Binary alloy on the hcp lattice, with V₁, V₁′ and W

The infinite hcp lattice consists of the integer points (x, y, z) with x − y ≡ 0 mod 3 for even z and x − y ≡ 1 mod 3 for odd z, with metric R² = x² + xy + y² + 2z². Each site has an occupation n = 0 or 1, and H = Σ V nᵢnⱼ + Σ W nᵢnⱼnₖ, counting each pair once, with couplings labelled by symmetry class. A solute atom has n = 1, and a host atom n = 0. W acts on every image of the equilateral triangle (0,0,0), (1,1,0), (1,0,1) (6 per site).

class | R² | example | pairs per site
1 | 3 | (0,0,0) to (1,1,0), Δz = 0 | 3
1′ | 3 | (0,0,0) to (1,0,1), Δz = ±1 | 3

Bound the least energy per site E₀ at each concentration θ from 0 to 1, for (V₁, V₁′, W) = (5, −5, 2), (3, 1, 1), (5, −1, 1), (10, 8, −1), (5, 3, −1), (8, 3, −2), (20, 14, −7), (6, 6, −1), (8, 4, −3) and (20, 19, 10).

With spatial averages θ = ⟨n⟩, P = ⟨nᵢnⱼ⟩ and T = ⟨nᵢnⱼnₖ⟩, the energy per site is E = 3V₁P₁ + 3V₁′P₁′ + 6WT. An inequality that holds in every state of a small cluster can be averaged over all the cluster's symmetry images. That makes it a linear constraint on these moments in any configuration, periodic or not. Below, a, b, c, … are the values on a cluster's sites, in order, and brackets give the classes of their pairs. Coexisting domains of two structures attain the chord between their points (θ, E). Kanamori's method proves a chord to be E₀ by writing E minus the chord as a sum of nonnegative terms.

For (5, −5, 2), E = 15P₁ − 15P₁′ + 12T. A search of periodic cells suggests these structures, with moments (θ, P₁, P₁′, T):
I: the pure host; (0, 0, 0, 0); E = 0
II: solute atoms only where y ≡ 0 mod 3 (6-site cell, space group Cmcm); (1/3, 0, 1/9, 0); E = −5/3
III: solute atoms only where x + y + z ≡ 0 mod 2 (4-site cell, space group Pmmn); (1/2, 1/6, 1/3, 1/6); E = −1/2
IV: host atoms only where x ≡ 0 mod 3 (6-site cell, space group Cmcm); (2/3, 1/3, 4/9, 2/9); E = 1
V: host atoms only at (0,0,0), (0,2,1), with periods (0,0,2), (2,2,0), (−2,4,0) (8-site cell, D0₁₉ order); (3/4, 1/2, 1/2, 1/4); E = 3
VI: the pure solute; (1, 1, 1, 1); E = 12

On the equilateral triangle a (0,0,0), b (1,1,0), c (1,0,1) [ab in class 1; abc in T], L₁ = ⟨ab(1−c)⟩ = P₁ − T ≥ 0.
On the regular tetrahedron a (2,−1,0), b (0,0,0), c (1,1,0), d (1,0,1) [ad, bd, cd in class 1′; abd, acd, bcd in T], L₂ = ⟨abcd + d(1−a)(1−b)(1−c)⟩ = θ − 3P₁′ + 3T ≥ 0.
Chord I–II is exact, as E + 5θ = 3L₁ + 5L₂ + 12P₁ ≥ 0.
On (0,0,0), (1,1,0), (−1,2,0) [all pairs in class 1], the integer N = a+b+c has ⟨N⟩ = 3θ and ⟨N²⟩ = 3θ + 6P₁, so (N−1)(N−2) ≥ 0 gives L₃ = 1 − 3θ + 3P₁ ≥ 0.
Chord II–III is exact, as E − (7θ − 4) = 3L₁ + 5L₂ + 4L₃ ≥ 0.
On (0,0,0), (1,1,0), (1,0,1) [ac, bc in class 1′; abc in T], L₄ = ⟨c(1−a)(1−b)⟩ = θ − 2P₁′ + T ≥ 0.
Chord III–IV is exact, as E − (9θ − 5) = 3L₂ + 5L₃ + 3L₄ ≥ 0.
On (0,0,0), (1,1,0) [in class 1], L₅ = ⟨(1−a)(1−b)⟩ = 1 − 2θ + P₁ ≥ 0.
Chord IV–V is exact, as E − (24θ − 15) = 3L₂ + 3L₄ + 15L₅ ≥ 0.
On (0,0,0), (1,0,1) [in class 1′], L₆ = ⟨(1−a)(1−b)⟩ = 1 − 2θ + P₁′ ≥ 0.
Chord V–VI is exact, as E − (36θ − 24) = 12L₄ + 15L₅ + 9L₆ ≥ 0.

The formation energies E − 12θ are −17/3 (II), −13/2 (III), −7 (IV) and −6 (V). A linear program at fixed θ also bounds E₀, starting from the range that the one-site moment leaves each term alone (Fréchet's inequalities). The table gives its bound at the θ of II, III, IV and V as larger clusters are admitted, and the worst gap there, relative to the 23/9 by which IV beats a random arrangement with the same θ, which has E = 32/9.

θ | 1/3 | 1/2 | 2/3 | 3/4 | gap
each term alone (Fréchet) | −5 | −15/2 | −5 | −3/4 | 274%
plus L on ≤ 3 sites | −5/2 | −5/4 | 0 | 3 | 39%
plus L on ≤ 4 sites | −5/3 | −1/2 | 1 | 3 | 0

For (3, 1, 1), E = 9P₁ + 3P₁′ + 6T. The candidates are:
I: θ = 0, E = 0
VII: solute atoms only at (0,0,0), (0,2,1), with periods (0,0,2), (2,2,0), (−2,4,0) (8-site cell, D0₁₉ order); (1/4, 0, 0, 0); E = 0
II: θ = 1/3, E = 1/3
VIII: solute atoms only where x + y ≡ 0 mod 2 (4-site cell, B19 order); (1/2, 1/6, 1/6, 0); E = 2
V: θ = 3/4, E = 15/2
VI: θ = 1, E = 18

Chord I–VII is exact, as E = 9P₁ + 3P₁′ + 6T ≥ 0.
On the regular tetrahedron a (2,−1,0), b (0,0,0), c (1,1,0), d (1,0,1) [ab, ac, bc in class 1; ad, bd, cd in 1′], N = a+b+c+d has ⟨N⟩ = 4θ and ⟨N²⟩ = 4θ + 6P₁ + 6P₁′, so (N−1)(N−2) ≥ 0 gives L₇ = 1 − 4θ + 3P₁ + 3P₁′ ≥ 0.
Chord VII–II is exact, as E − (4θ − 1) = L₇ + 6P₁ + 6T ≥ 0.
Chord II–VIII is exact, as E − (10θ − 3) = 2L₃ + L₇ + 6T ≥ 0.
On (0,0,0), (1,1,0), (1,0,1) [ab in 1; ac, bc in 1′; abc in T], L₈ = ⟨(1−a)(1−b)(1−c)⟩ = 1 − 3θ + P₁ + 2P₁′ − T ≥ 0.
Chord VIII–V is exact, as E − (22θ − 9) = 5L₂ + 9L₈ ≥ 0.
Chord V–VI is exact, as E − (42θ − 24) = 6L₄ + 9L₅ + 15L₆ ≥ 0.
The formation energies E − 18θ are −9/2 (VII), −17/3 (II), −7 (VIII) and −6 (V).

For (5, −1, 1), E = 15P₁ − 3P₁′ + 6T. The candidates are:
I: θ = 0, E = 0
II: θ = 1/3, E = −1/3
VIII: θ = 1/2, E = 2
IV: θ = 2/3, E = 5
V: θ = 3/4, E = 15/2
VI: θ = 1, E = 18

Chord I–II is exact, as E + θ = L₂ + 15P₁ + 3T ≥ 0.
Chord II–VIII is exact, as E − (14θ − 5) = L₂ + 5L₃ + 3T ≥ 0.
Chord VIII–IV is exact, as E − (18θ − 7) = 3L₂ + 4L₃ + 3L₈ ≥ 0.
Chord IV–V is exact, as E − (30θ − 15) = 3L₂ + 12L₅ + 3L₈ ≥ 0.
Chord V–VI is exact, as E − (42θ − 24) = 6L₄ + 15L₅ + 9L₆ ≥ 0.
The formation energies E − 18θ are −19/3 (II), −7 (VIII), −7 (IV) and −6 (V). At θ = 2/3 the linear program's bound, with Fréchet's inequalities always kept, drops from 5 to 4 without L₂ and 14/3 without L₈. No other single L matters there.

For (10, 8, −1), E = 30P₁ + 24P₁′ − 6T. The candidates are:
I: θ = 0, E = 0
VII: θ = 1/4, E = 0
II: θ = 1/3, E = 8/3
VIII: θ = 1/2, E = 9
IV: θ = 2/3, E = 58/3
V: θ = 3/4, E = 51/2
VI: θ = 1, E = 48

Chord I–VII is exact, as E = 6L₁ + 24P₁ + 24P₁′ ≥ 0.
Chord VII–II is exact, as E − (32θ − 8) = 6L₁ + 8L₇ ≥ 0.
On the regular tetrahedron a (2,−1,0), b (0,0,0), c (1,1,0), d (1,0,1) [ab, ac, bc in 1; ad, bd, cd in 1′; abd, acd, bcd in T], L₉ = ⟨abc(1−d) + (1−a)(1−b)(1−c)(1−d)⟩ = 1 − 4θ + 3P₁ + 3P₁′ − 3T ≥ 0.
Chord II–VIII is exact, as E − (38θ − 10) = 2L₃ + 8L₉ + 18T ≥ 0.
Chord VIII–IV is exact, as E − (62θ − 22) = 4L₂ + 4L₃ + 18L₈ ≥ 0.
Chord IV–V is exact, as E − (74θ − 30) = 4L₂ + 12L₅ + 18L₈ ≥ 0.
Chord V–VI is exact, as E − (90θ − 42) = 24L₅ + 12L₆ + 6L₈ ≥ 0.
The formation energies E − 48θ are −12 (VII), −40/3 (II), −15 (VIII), −38/3 (IV) and −21/2 (V).

For (5, 3, −1), E = 15P₁ + 9P₁′ − 6T. The candidates are:
I: θ = 0, E = 0
VII: θ = 1/4, E = 0
II: θ = 1/3, E = 1
VIII: θ = 1/2, E = 4
IV: θ = 2/3, E = 23/3
VI: θ = 1, E = 18

Chord I–VII is exact, as E = 6L₁ + 9P₁ + 9P₁′ ≥ 0.
Chord VII–II is exact, as E − (12θ − 3) = 3L₉ + 6P₁ + 3T ≥ 0.
Chord II–VIII is exact, as E − (18θ − 5) = 2L₃ + 3L₉ + 3T ≥ 0.
Chord VIII–IV is exact, as E − (22θ − 7) = 3L₃ + 3L₈ + L₉ ≥ 0.
Chord IV–VI is exact, as E − (31θ − 13) = 9L₅ + 3L₈ + L₉ ≥ 0.
The formation energies E − 18θ are −9/2 (VII), −5 (II), −5 (VIII) and −13/3 (IV).

For (8, 3, −2), E = 24P₁ + 9P₁′ − 12T. The candidates are:
I: θ = 0, E = 0
VII: θ = 1/4, E = 0
II: θ = 1/3, E = 1
III: θ = 1/2, E = 5
IV: θ = 2/3, E = 28/3
VI: θ = 1, E = 21

Chord I–VII is exact, as E = 12L₁ + 12P₁ + 9P₁′ ≥ 0.
Chord VII–II is exact, as E − (12θ − 3) = 3L₁ + 3L₉ + 12P₁ ≥ 0.
Chord II–III is exact, as E − (24θ − 7) = 3L₁ + 4L₃ + 3L₉ ≥ 0.
Chord III–IV is exact, as E − (26θ − 8) = 3L₃ + 3L₄ + 5L₉ ≥ 0.
Chord IV–VI is exact, as E − (35θ − 14) = 3L₄ + 9L₅ + 5L₉ ≥ 0.
The formation energies E − 21θ are −21/4 (VII), −6 (II), −11/2 (III) and −14/3 (IV). At θ = 1/3 the linear program's bound drops from 1 to 2/3 without L₁. No other single L matters there.

For (20, 14, −7), E = 60P₁ + 42P₁′ − 42T. The candidates are:
I: θ = 0, E = 0
VII: θ = 1/4, E = 0
II: θ = 1/3, E = 14/3
IV: θ = 2/3, E = 88/3
VI: θ = 1, E = 60

Chord I–VII is exact, as E = 42L₁ + 18P₁ + 42P₁′ ≥ 0.
Chord VII–II is exact, as E − (56θ − 14) = 14L₉ + 18P₁ ≥ 0.
Chord II–IV is exact, as E − (74θ − 20) = 6L₃ + 14L₉ ≥ 0.
Chord IV–VI is exact, as E − (92θ − 32) = 18L₅ + 14L₉ ≥ 0.
The formation energies E − 60θ are −15 (VII), −46/3 (II) and −32/3 (IV).

For (6, 6, −1), E = 18P₁ + 18P₁′ − 6T. The candidates are:
I: θ = 0, E = 0
VII: θ = 1/4, E = 0
VIII: θ = 1/2, E = 6
IV: θ = 2/3, E = 38/3
V: θ = 3/4, E = 33/2
VI: θ = 1, E = 30

Chord I–VII is exact, as E = 6L₁ + 12P₁ + 18P₁′ ≥ 0.
Chord VII–VIII is exact, as E − (24θ − 6) = 6L₉ + 12T ≥ 0.
Chord VIII–IV is exact, as E − (40θ − 14) = 2L₂ + 2L₃ + 12L₈ ≥ 0.
Chord IV–V is exact, as E − (46θ − 18) = 2L₂ + 6L₅ + 12L₈ ≥ 0.
Chord V–VI is exact, as E − (54θ − 24) = 12L₅ + 6L₆ + 6L₈ ≥ 0.
The formation energies E − 30θ are −15/2 (VII), −9 (VIII), −22/3 (IV) and −6 (V).

For (8, 4, −3), E = 24P₁ + 12P₁′ − 18T. The candidates are:
I: θ = 0, E = 0
VII: θ = 1/4, E = 0
II: θ = 1/3, E = 4/3
III: θ = 1/2, E = 5
VI: θ = 1, E = 18

Chord I–VII is exact, as E = 18L₁ + 6P₁ + 12P₁′ ≥ 0.
Chord VII–II is exact, as E − (16θ − 4) = 6L₁ + 4L₉ + 6P₁ ≥ 0.
Chord II–III is exact, as E − (22θ − 6) = 6L₁ + 2L₃ + 4L₉ ≥ 0.
Chord III–VI is exact, as E − (26θ − 8) = 6L₄ + 8L₉ ≥ 0.
The formation energies E − 18θ are −9/2 (VII), −14/3 (II) and −4 (III). At θ = 1/3 the linear program's bound drops from 4/3 to 2/3 without L₁ and 2/3 without L₉. No other single L matters there.

For (20, 19, 10), E = 60P₁ + 57P₁′ + 60T. The candidates are:
I: θ = 0, E = 0
VII: θ = 1/4, E = 0
II: θ = 1/3, E = 19/3
VIII: θ = 1/2, E = 39/2
IX: host atoms only at (0,0,0), (3,0,0), (2,2,0), (1,4,0), (1,0,1), (4,0,1), (5,1,1), (0,2,1), with periods (0,0,2), (3,3,0), (−3,6,0) (18-site cell, space group Cmcm); (5/9, 8/27, 5/27, 0); E = 85/3
X: host atoms only where 2x − 5y ≡ 0, 3, 11, 14, 15, 23 mod 24 (16-site cell, space group Cmcm); (5/8, 5/12, 1/4, 1/24); E = 167/4
V: θ = 3/4, E = 147/2
VI: θ = 1, E = 177

Chord I–VII is exact, as E = 60P₁ + 57P₁′ + 60T ≥ 0.
Chord VII–II is exact, as E − (76θ − 19) = 19L₇ + 3P₁ + 60T ≥ 0.
Chord II–VIII is exact, as E − (79θ − 20) = L₃ + 19L₇ + 60T ≥ 0.
Chord VIII–IX is exact, as E − (159θ − 60) = 21L₂ + 60L₈ + 57T ≥ 0.
On a (2,−1,0), b (0,0,0), c (3,0,0), d (1,1,0), e (−1,2,0), f (2,2,0), g (0,3,0), k (3,−1,1), l (1,0,1), m (−1,1,1), o (2,1,1), p (0,2,1), r (1,3,1), add these lines, whose means follow the arrows:
  10(l + o + p) → 30θ
  −2(lo + lp + op) − 3(kl + ko + lm + mp + or + pr) → −24P₁
  −4(dl + do + dp) − 6(al + bl + co + ep + fo + gp) → −48P₁′
  6(abl + akl + blm + cfo + cko + egp + emp + for + gpr) + 3(adl + bdl + cdo + dep + dfo + dgp) + 2(dlo + dlp + dop) → 78T
Over 2¹³ states the least sum is 0, so L₁₀ = 5θ − 4P₁ − 8P₁′ + 13T ≥ 0.
On a cluster of 13 sites, optimized weights (not listed), checked on all 2¹³ states, give L₁₁ = 25 − 22θ − 13P₁ − 48P₁′ + 170T ≥ 0.
Chord IX–X is not proved: E − ((966/5)θ − 5944/75) = (1423/75)L₂ + (59684/825)L₈ + (361/165)L₁₀ + (76/275)L₁₁ ≥ 0 falls 19/75 short, at moments (3/5, 17/45, 2/9, 1/45) for which no structure was found.
Chord X–V is exact, as E − (254θ − 117) = 40L₂ + 57L₆ + 60L₈ ≥ 0.
Chord V–VI is exact, as E − (414θ − 237) = 60L₄ + 60L₅ + 177L₆ ≥ 0.
The formation energies E − 177θ are −177/4 (VII), −158/3 (II), −69 (VIII), −70 (IX), −551/8 (X) and −237/4 (V). At θ = 5/8 the linear program's bound drops from 167/4 to 88979/2336 without L₂ and 137/4 without L₈. No other single L matters there.

The searches whose results were kept took 3 s.